Closed-form bounds for a C₂₂H₁₆ hydrocarbon with four hexagons in the Hubbard model

The molecule is C₂₂H₁₆, with the SMILES C=Cc1cc2ccccc2c2c(-c3ccccc3)cccc12. Its 22 carbons, numbered in that order, have one π orbital each, and the 25 bonds are 1–2–…–18, 19–20–21–22, 3–22, 5–10, 11–22, 12–19 and 13–18. The Hamiltonian is H = −t Σ hᵢⱼ + U Σ nᵢ↑nᵢ↓, where hᵢⱼ = Σσ (c†ᵢσ cⱼσ + h.c.) hops along a bond. Here t = 1 and U = 4, so energies are in units of t.

We bracket E₀, the lowest energy of this finite lattice model with 22 π electrons, from the bond graph and its spectrum. Working figures are rounded, while bounds come from interval arithmetic.

Bounds are rounded outwards (lower ones down, upper ones up), and working figures to the nearest. Gaps and percentages come from the printed bounds, and a percentage after “at least” is rounded down.

The graph is bipartite, with the 11 atoms 1, 3, 5, 7, 9, 11, 13, 15, 17, 19 and 21 on one sublattice and 11 on the other, so by Lieb's theorem the ground state has spin 0. Its adjacency matrix A has no zero eigenvalues, and the eigenvalues are ±x, where y = x² solves y¹¹ − 25y¹⁰ + 265y⁹ − … − 100 = 0. So x = 2.5225, 2.1601, 1.9405, 1.7381, 1.3365, 1.2487, 1.1862, 1, 0.8743, 0.6674 and 0.4710. Dropping the repulsion gives E₀ ≥ −2Σx ≥ −30.291.

At half filling the repulsion equals 2Σ(nᵢ − 1)². Give each atom all of its repulsion and half of each hop. Its d neighbours act as one orbital with hopping √d/2, so that star's lowest energy is 1 − √(1 + d). With one of degree 1, 14 of degree 2 and seven of degree 3, E₀ ≥ −0.4143 − 14×0.7321 − 7×1.0000 = −17.6637.

Langer and Mattis's bound splits H − 22 by spin, into two copies of Tσ + Σsᵢ(nᵢσ − ½), where Tσ is one spin's hopping and sᵢ = 2nᵢ,−σ − 1 = ±1 is conserved. With s the diagonal matrix of those signs, each is at least −½tr√(A² + 1 − (As + sA)). Changing sign on one sublattice reverses only the last term, so by concavity it can be dropped:
E₀ ≥ 22 − tr√(A² + 1) ≈ 22 − 2(2.7135 + 2.3803 + 2.1830 + 2.0052 + 1.6692 + 1.5998 + 1.5515 + 1.4142 + 1.3283 + 1.2023 + 1.1054) = −16.3054, and the certified bound is E₀ ≥ −16.306.

For upper bounds, let the two spins fill the negative levels of −A with opposite staggered potentials ±Δ. At Δ = 1.5, with ω = √(x² + Δ²), each eigenvalue ±x contributes −x²/ω to the hopping energy and Δ/ω to the total staggered moment.

x | eigenvalues | ω | x²/ω | Δ/ω
2.5225 | 2 | 2.9348 | 2.1681 | 0.5111
2.1601 | 2 | 2.6298 | 1.7743 | 0.5704
1.9405 | 2 | 2.4527 | 1.5353 | 0.6116
1.7381 | 2 | 2.2959 | 1.3158 | 0.6533
1.3365 | 2 | 2.0090 | 0.8891 | 0.7466
1.2487 | 2 | 1.9517 | 0.7989 | 0.7686
1.1862 | 2 | 1.9123 | 0.7358 | 0.7844
1.0000 | 2 | 1.8028 | 0.5547 | 0.8320
0.8743 | 2 | 1.7362 | 0.4403 | 0.8640
0.6674 | 2 | 1.6418 | 0.2713 | 0.9136
0.4710 | 2 | 1.5722 | 0.1411 | 0.9541

The hopping energy is −21.2494, and the moment per atom is m = 0.74634. Each atom's double occupancy is (1 − mᵢ²)/4, and uneven moments only lower the total, so this spin-density wave's repulsion is at most 22(1 − m²) ≈ 9.7455, and E₀ ≤ −11.503. A self-consistent unrestricted determinant reaches −11.544, with |n↑ − n↓| = 0.87 (1), 0.78 (4), 0.77 (2, 6, 21), 0.76 (7, 8, 9, 14, 15, 16, 17, 18, 19, 20), 0.68 (3, 10, 11, 12, 13, 22) and 0.67 (5) on the atoms in brackets.

A product of singlets puts the six-electron ground state on the hexagons {5, 6, 7, 8, 9, 10}, {11, 12, 19, 20, 21, 22} and {13, 14, 15, 16, 17, 18} (at most −3.6687 each) and the two-electron one on 1–2 and 3–4 (2 − √8 = −0.8284 each). The other five bonds average to zero, so E₀ ≤ −12.662.

With the product of singlets, −16.306 ≤ E₀ ≤ −12.662, a gap of 29% of that state's binding energy from separate atoms. A matrix-product state of bond dimension 200 reaches −14.215, so at least 42% of that gap is on the upper side. The ground state is also a trial state at any other U′, with energy E₀ + (U′ − 4)D, where D = Σ⟨nᵢ↑nᵢ↓⟩. Langer and Mattis's bound is −23.391 at U′ = 1.5 and −10.071 at U′ = 8.5, so (−10.071 + 14.215)/4.5 ≤ D ≤ (−14.215 + 23.391)/2.5. The mean double occupancy D/22 therefore lies between 0.041 and 0.167.